Necessary and sufficient conditions for the Yukawa potential to bind

In the continuum in three dimensions, H = −∇² − g v(r) (ħ = 1, mass ½), with v(r) = e^(−r)/r. For angular momenta ℓ = 0, 1, 2, 3, 5, 7 and 10, bound the coupling at which the first bound state appears.

Bounds and their coefficients are rounded outwards (lower bounds down, sufficient couplings up). The table of lower bounds and the errors come from the printed numbers.

With t = ln r and λ = ℓ + ½, a sector binds exactly when some w(t), which stands for √r times the radial function, has ∫(w′² + λ²w²) dt < g∫q w² dt, where q = r²v. Hölder's inequality and the sharp Sobolev inequality on the line then require g^p I(p) ≥ C(2λ)^(2p−1), with I(p) = ∫q^p dt and C = p^p Γ(p)²/((p − 1)^(p−1) Γ(2p)) (Glaser–Martin–Grosse–Thirring). p = 1 is Bargmann's condition.

I(1) = ∫ e^(−r) dr = 1, so g ≥ 2λ
I(5/4) = ∫ r^(1/4) e^(−5r/4) dr ≈ 0.685778, so g ≥ 3.4867λ^(6/5)
I(3/2) = ∫ √r e^(−3r/2) dr = √6 √π/9 ≈ 0.482401, so g ≥ 4.1518λ^(4/3)
I(2) = ∫ r e^(−2r) dr = 1/4 = 0.25, so g ≥ 4.6188λ^(3/2)
I(3) = ∫ r²e^(−3r) dr = 2/27 ≈ 0.0740741, so g ≥ 4.5978λ^(5/3)
I(4) = ∫ r³e^(−4r) dr = 3/128 = 0.0234375, so g ≥ 4.3854λ^(7/4)
I(6) = ∫ r⁵e^(−6r) dr = 5/1944 ≈ 0.00257202, so g ≥ 4.0307λ^(11/6)
p → ∞ is Hardy's bound. q peaks at r ≈ 1.00, where dq/dr = (1 − r)e^(−r) vanishes, and q ≤ 0.36788 gives g ≥ 2.7182λ².

The resulting lower bounds on g are:
ℓ | p = 1 | 5/4 | 3/2 | 2 | 3 | 4 | 6 | ∞
0 | 1.00 | 1.51 | 1.647 | 1.632 | 1.44 | 1.30 | 1.13 | 0.679
1 | 3.00 | 5.67 | 7.12 | 8.48 | 9.037 | 8.91 | 8.47 | 6.11
2 | 5.00 | 10.4 | 14.0 | 18.2 | 21.17 | 21.797 | 21.62 | 16.9
3 | 7.00 | 15.6 | 22.0 | 30.2 | 37.0 | 39.27 | 40.071 | 33.2
5 | 11.0 | 26.9 | 40.3 | 59.5 | 78.7 | 86.6 | 91.7 | 82.2
7 | 15.0 | 39.1 | 60.9 | 94.8 | 132 | 149 | 162.0 | 152
10 | 21.0 | 58.5 | 95.4 | 157 | 231 | 268 | 300 | 299

As v never rises, the s wave also needs √g ∫√v dr ≥ π/2 (Calogero–Cohn), and ∫√v dr = √2 √π ≈ 2.50663 gives g ≥ 0.39.

Any trial w gives a sufficient coupling, the left side's integral over the right's. Calogero's has a kink at r = R, and the Sobolev optimizers are smooth.
ℓ = 0: √min(r/R, R/r) with R = 0.83 gives 1/0.48768, or 2.06. √sech(ln(r/0.77)) gives (3π/8)/0.695884, or 1.693.
ℓ = 1: min(r/R, R/r)^(3/2) with R = 0.94 gives 3/0.22404, or 13.40. sech²(3 ln(r/0.85)/4) gives (24/5)/0.527700, or 9.097.
ℓ = 2: min(r/R, R/r)^(5/2) with R = 0.97 gives 5/0.14182, or 35.3. sech³(5 ln(r/0.9)/6) gives (64/7)/0.416711, or 21.941.
ℓ = 3: min(r/R, R/r)^(7/2) with R = 0.98 gives 7/0.10307, or 68.0. sech⁵(7 ln(r/0.91)/10) gives (512/33)/0.386269, or 40.167.
ℓ = 5: min(r/R, R/r)^(11/2) with R = 1 gives 11/0.066344, or 165.9. sech⁸(11 ln(r/0.94)/16) gives (32768/1105)/0.3190005, or 92.961.
ℓ = 7: min(r/R, R/r)^(15/2) with R = 1 gives 15/0.048835, or 308. sech⁸(15 ln(r/0.97)/16) gives (98304/2431)/0.240840, or 167.91.
ℓ = 10: min(r/R, R/r)^(21/2) with R = 1.1 gives 21/0.034787, or 604. sech⁸(21 ln(r/0.98)/16) gives (688128/12155)/0.175062, or 323.4.

A validated node count gives the true thresholds, and relative errors are measured from the middle of its interval. The table has them for the better upper bound and for the best finite p above. Its last columns share out the latter's loss, unless that is negligible, between the two inequalities, in the true state (uncertified).
ℓ | between | upper bound's error | p | its error | Hölder's share | Sobolev's
0 | 1.6798 and 1.6799 | 0.78% | 3/2 | 2.0% | 72% | 28%
1 | 9.0819 and 9.0820 | 0.17% | 3 | 0.49% | 76% | 24%
2 | 21.8949 and 21.8950 | 0.21% | 4 | 0.45% | 68% | 32%
3 | 40.1355 and 40.1356 | 0.078% | 6 | 0.16% | 69% | 31%
5 | 92.9171 and 92.9172 | 0.047% | 6 | 1.3% | 55% | 45%
7 | 167.440 and 167.441 | 0.28% | 6 | 3.2% | 54% | 46%
10 | 319.99 and 320.00 | 1.1% | 6 | 6.2% | 53% | 47%